Building the Kantorovich potential of three atoms on 6 sites of a square lattice

A finite lattice model has three atoms, at most one per site. The sites are A (2,0), B (0,1), C (2,1), D (0,2), E (1,2), F (2,2):

      A
  B   C
  D E F

The soft-core pair energy 100/(1 + r⁶/27) is rounded to w = 96, 77, 30, 18, 5 at squared distances r² = 1, 2, 4, 5, 8. The mean occupations are ρ = A 0.25, B 0.25, C 0.95, D 0.95, E 0.35, F 0.25. A plan is a mixture of configurations (lists of occupied sites) with these means, and V is the least mean repulsion of any plan. No quantum state with these occupations has less.

The pair energies are
   B  C  D  E  F
A 18 96  5 18 30
B    30 96 77 18
C       18 77 96
D          96 30
E             96

Given any potential u on the sites, call a configuration's repulsion minus its sum of u its net energy. If c is the lowest of the 20 net energies, averaging gives V ≥ c + Σ u_i ρ_i. Start from the Hartree potential Σ_{j≠i} w_ij ρ_j, rounded: u = A 114, B 156, C 100, D 83, E 212, F 165. The lowest are ABE, ABF, with c = 113 − 114 − 156 − 212 = −369, so V ≥ −369 + 356.8 = −12.2.

If every lowest configuration has at most k atoms in a set S, but ρ(S) > k, raising u on S by δ gains δ(ρ(S) − k), until a fuller configuration ties. Each step scans many sets for an S with a large gain. It lists the configurations that are lowest, then one that ties with them soonest and its present net energy.
1. S = CD has ρ = 1.9 but gets none from ABE, ABF. ADF has 1 there, at 65 − 114 − 83 − 165 = −297, so δ = 72. Now u = (114, 156, 172, 155, 212, 165), c = −369, V ≥ 124.6.
2. S = CD has ρ = 1.9 but gets at most 1 from ABE, ABF, ADF. CDE has 2 there, at 191 − 172 − 155 − 212 = −348, so δ = 21. Now u = (114, 156, 193, 176, 212, 165), c = −390, V ≥ 143.5.
3. S = AC has ρ = 1.2 but gets 1 from ADF, CDE, CDF. ACD has 2 there, at 119 − 114 − 193 − 176 = −364, so δ = 26. Now u = (140, 156, 219, 176, 212, 165), c = −416, V ≥ 148.7.
4. S = B has ρ = 0.25 but gets none from ACD, ADF, CDE, CDF. BCD has 1 there, at 144 − 156 − 219 − 176 = −407, so δ = 9. Now u = (140, 165, 219, 176, 212, 165), c = −416, V ≥ 150.95.
5. S = ABCEF has ρ = 2.05 but gets 2 from ACD, ADF, BCD, CDE, CDF. BCE has 3 there, at 184 − 165 − 219 − 212 = −412, so δ = 4. Now u = (144, 169, 223, 176, 216, 169), c = −424, V ≥ 151.15.

The lowest configurations can now be mixed into ρ, and such a plan attains the bound:
probability | configuration | repulsion | sum of u
0.3 | CDE | 18 + 77 + 96 = 191 | 615
0.2 | ACD | 96 + 5 + 18 = 119 | 543
0.2 | BCD | 30 + 96 + 18 = 144 | 568
0.2 | CDF | 18 + 96 + 30 = 144 | 568
0.05 | ADF | 5 + 30 + 30 = 65 | 489
0.05 | BCE | 30 + 77 + 77 = 184 | 608
Hence V = 0.3·191 + 0.2·119 + 0.2·144 + 0.2·144 + 0.05·65 + 0.05·184 = 151.15, which is 27.29 below the mean field, Σ_{i<j} w_ij ρ_i ρ_j ≈ 178.44. Relative to that 27.29, the gap was 599% initially, 97% after step 1, 9.0% after step 3 and 0.73% after step 4.

Other starting points would have given:
trial potential | u, rounded | lowest | V ≥ | gap
zero | 0, 0, 0, 0, 0, 0 | ADF | 65 | 316%
the Fermi–Amaldi potential, 2/3 of Σ_{j≠i} w_ij ρ_j | 76, 104, 66, 56, 141, 110 | ABF | 13.75 | 503%
the potential of ρ less the one unit of charge nearest the site (its own first) | 42, 84, 95, 79, 150, 93 | ABE | 109.55 | 152%